Replacing the long-range repulsion in a C₁₂H₁₀ hydrocarbon with one square and one hexagon by a short-range lower bound

The molecule is C₁₂H₁₀, with the SMILES C=C1C=C2C1=CC(=C)C(=C)C2=C. Its 12 carbons, numbered in that order, have one π orbital each, and the 13 bonds are 1–2–…–8, 9–10, 11–12, 2–5, 4–11, 7–9 and 9–11. The Hamiltonian is H = −Σ tᵢⱼhᵢⱼ + U Σ nᵢ↑nᵢ↓ + Σ Vᵢⱼ(nᵢ − 1)(nⱼ − 1), where hᵢⱼ = Σσ (c†ᵢσ cⱼσ + h.c.) hops along a bond. The hopping tᵢⱼ is 2.6 eV on 1–2, 3–4, 5–6, 7–8, 9–10 and 11–12, and 2.2 eV on the other bonds, with U = 8 eV. The geometry is idealized as flat, with bonds of 1.4 Å, regular rings and radial bonds from the rings. The last sum has each pair of atoms once. At r Å apart, Vᵢⱼ is the screened form U/(2√(1 + 0.6117r²)) rounded to 0.01 eV, which at the shortest distances gives 2.70 eV at 1.40 Å, 2.17 eV at 1.98 Å and 1.87 eV at 2.42 Å.

E₀ is the lowest energy of this finite Pariser–Parr–Pople model with 12 π electrons. How much of the repulsion can a short-range model keep, while staying below it as an operator?

Bounds are rounded outwards (lower ones down, upper ones up), and the uniform repulsion W is rounded down. Errors come from the printed numbers.

Up to one-body terms the repulsion is ½Σᵢⱼ Vᵢⱼnᵢnⱼ, with Vᵢᵢ = U. Some of its rows are:
atom 1: 8.00, 2.70, 1.77, 1.42, 1.77, 1.33, 1.01, 0.83, 0.93, 0.74, 1.04, 0.87
atom 2: 2.70, 8.00, 2.70, 2.17, 2.70, 1.71, 1.27, 0.98, 1.20, 0.91, 1.43, 1.12
atom 3: 1.77, 2.70, 8.00, 2.70, 2.17, 1.43, 1.20, 0.91, 1.27, 0.98, 1.71, 1.43
atom 4: 1.42, 2.17, 2.70, 8.00, 2.70, 1.87, 1.66, 1.16, 1.87, 1.31, 2.70, 1.87
atom 5: 1.77, 2.70, 2.17, 2.70, 8.00, 2.70, 1.87, 1.31, 1.66, 1.16, 1.87, 1.31
atom 6: 1.33, 1.71, 1.43, 1.87, 2.70, 8.00, 2.70, 1.87, 1.87, 1.31, 1.66, 1.16

Put xᵢ = nᵢ − 1, so that Σxᵢ = 0; all eigenvalues below are on such neutral vectors. If V − W is positive semidefinite on them, dropping ½x·(V − W)x can only lower the energy. This is Onsager's argument, and it leaves the repulsion W and a one-body potential. The simpler model's ground state, tried in the full H, also gives an upper bound. A uniform on-site W can be as large as V's least eigenvalue, 4.543 eV, whose charge pattern is (0.09, −0.30, 0.24, −0.42, 0.41, −0.28, 0.31, −0.08, −0.36, 0.11, 0.39, −0.12). With W = 4.54 eV, the dropped term's mean in H's numerical ground state is spread over V's eigenvectors as follows.

eigenvalue v | ⟨x²⟩ along it | ½(v − 4.54)⟨x²⟩
4.543 | 0.5618 | 0.001
4.703 | 0.5169 | 0.042
4.828 | 0.5255 | 0.076
5.129 | 0.4712 | 0.139
5.352 | 0.4813 | 0.195
5.649 | 0.4248 | 0.236
6.223 | 0.2248 | 0.189
6.279 | 0.1961 | 0.171
7.230 | 0.1794 | 0.241
8.688 | 0.0815 | 0.169
10.744 | 0.0634 | 0.197

A small semidefinite program then chooses, for each of three ranges, a W that is positive semidefinite on neutral vectors and makes that mean nearly least, and V − W ⪰ 0 is checked exactly after rounding. The longest-ranged W is not shown. The table has each entry where some W isn't 0.

atom or pair | V | W on-site | W up to one bond
1 | 8.00 | 6.17 | 6.19
2 | 8.00 | 3.63 | 5.07
3 | 8.00 | 5.31 | 5.51
4 | 8.00 | 4.44 | 5.19
5 | 8.00 | 4.46 | 5.48
6 | 8.00 | 5.23 | 5.68
7 | 8.00 | 3.70 | 5.14
8 | 8.00 | 6.05 | 5.57
9 | 8.00 | 4.64 | 5.72
10 | 8.00 | 5.09 | 6.07
11 | 8.00 | 4.00 | 5.33
12 | 8.00 | 5.66 | 5.80
1–2 | 2.70 | 0 | 0.48
2–3 | 2.70 | 0 | 0.21
2–5 | 2.70 | 0 | 0.27
3–4 | 2.70 | 0 | 0.38
4–5 | 2.70 | 0 | 0.35
4–11 | 2.70 | 0 | 0.39
5–6 | 2.70 | 0 | 0.61
6–7 | 2.70 | 0 | 0.42
7–8 | 2.70 | 0 | 0.24
7–9 | 2.70 | 0 | 0.47
9–10 | 2.70 | 0 | 0.74
9–11 | 2.70 | 0 | 0.48
11–12 | 2.70 | 0 | 0.41

Each interacting model's energy is certified by Barta's inequality in Lieb's cone of spin-reflection-positive states, in about 7.2 s. The best determinant found, which breaks spin symmetry with |n↑ − n↓| up to 0.60, gives −21.170 eV, which is 2.631 eV above the last row's upper bound. Errors are measured from that bound, as shares of this correlation energy.

W | largest eigenvalue of V − W | dropped term's mean in H's state | Σ⟨nᵢ↑nᵢ↓⟩ in the simpler model | E₀ ≥ | E₀ ≤ | lower bound's error
none (Hartree) | 10.74 | 10.115 | 3.00 | −37.018 | −20.547 | 502%
uniform on-site | 6.20 | 1.656 | 2.05 | −25.584 | −23.659 | 68%
on-site | 6.05 | 1.171 | 1.98 | −25.056 | −23.709 | 48%
up to one bond | 4.51 | 0.545 | 1.92 | −24.372 | −23.775 | 22%
up to two bonds | 2.73 | 0.289 | 1.89 | −24.100 | −23.793 | 11%
all of V | 0.00 | 0.000 | 1.86 | −23.802 | −23.801 | –

Cutting V off in the fluctuations x, while keeping the one-body potential, isn't safe. Taking U alone or U and the bonds' Vᵢⱼ as W leaves least eigenvalues of −3.46 and −3.79 eV in V − W, and gives energies of about −19.590 and −23.696 eV, both above E₀.